Onsager's bound for 13 ions in an anisotropic harmonic trap

13 classical point ions move in three dimensions, each of charge q = 1. A pair at distance r has the energy qq′/r, and the trap gives each particle (x² + 2y² + 16z²)/2. Enclose the lowest energy E₀.

Bounds are rounded outwards (lower ones down, upper ones up), and the balanced spring constants down. Gaps come from the printed bounds.

Onsager's idea is to smear each charge over a ball of radius a. By Newton's theorem that can only lower the repulsions, and it adds the self-energy 3q²/(5a). The result is a charged fluid, whose energy is convex in its density, so it can't lie below the fluid's equilibrium.

The fluid. A uniform ellipsoid with charge Q = 13 cancels the trap if its semi-axes have the product 3Q/19 = 39/19 and its depolarizing factors are 1/19, 2/19 and 16/19. The semi-axes X, Y, Z = 3.3639, 2.0785, 0.2936 balance spring constants of 0.9999, 1.9998, 15.9984, just below the true ones, which keeps the bound valid. Its energy is 0.9Q² R_F(X², Y², Z²) = 152.1 × 0.547038 ≈ 83.20, with Carlson's elliptic integral.

Smearing also raises a particle's trap energy by (19/10)qa². The two costs are least at a³ = (3/19)q, when the ball has the fluid's density, and then total 0.9q²/a. So a = 0.5405, and with the unrounded a each particle costs 1.66515. Subtracting 21.65 gives E₀ ≥ 61.55.

The best of 300 numerical descents gives 61.55 ≤ E₀ ≤ 64.10. Smearing adds 0.7595 to each of its second moments Σqx², which the table compares with the fluid's.
axis | fluid's edge | farthest particle | fluid's moment | crystal's | smeared crystal's
x | 3.36 | 2.41 | 29.42 | 26.08 | 26.84
y | 2.08 | 1.12 | 11.23 | 8.326 | 9.086
z | 0.29 | 0.00 | 0.2241 | 0 | 0.7595

Overlapping balls account for under 0.1% of the gap (uncertified, from unrounded values): 4 pairs within 1.08, the closest at 1.03. The rest is the smeared crystal's energy above the fluid's. Relative to the correlation energy, 19.10, by which the crystal undercuts the 83.20 of the fluid, the gap is 13%. Other shapes, each at its best size, do no better:
smearing | lower bound | gap
hollow spheres | 60.47 | 19%
Gaussian clouds | 60.82 | 17%

By the virial theorem the trap holds a third of E₀, so in any ground state its energy is between 20.51 and 21.37.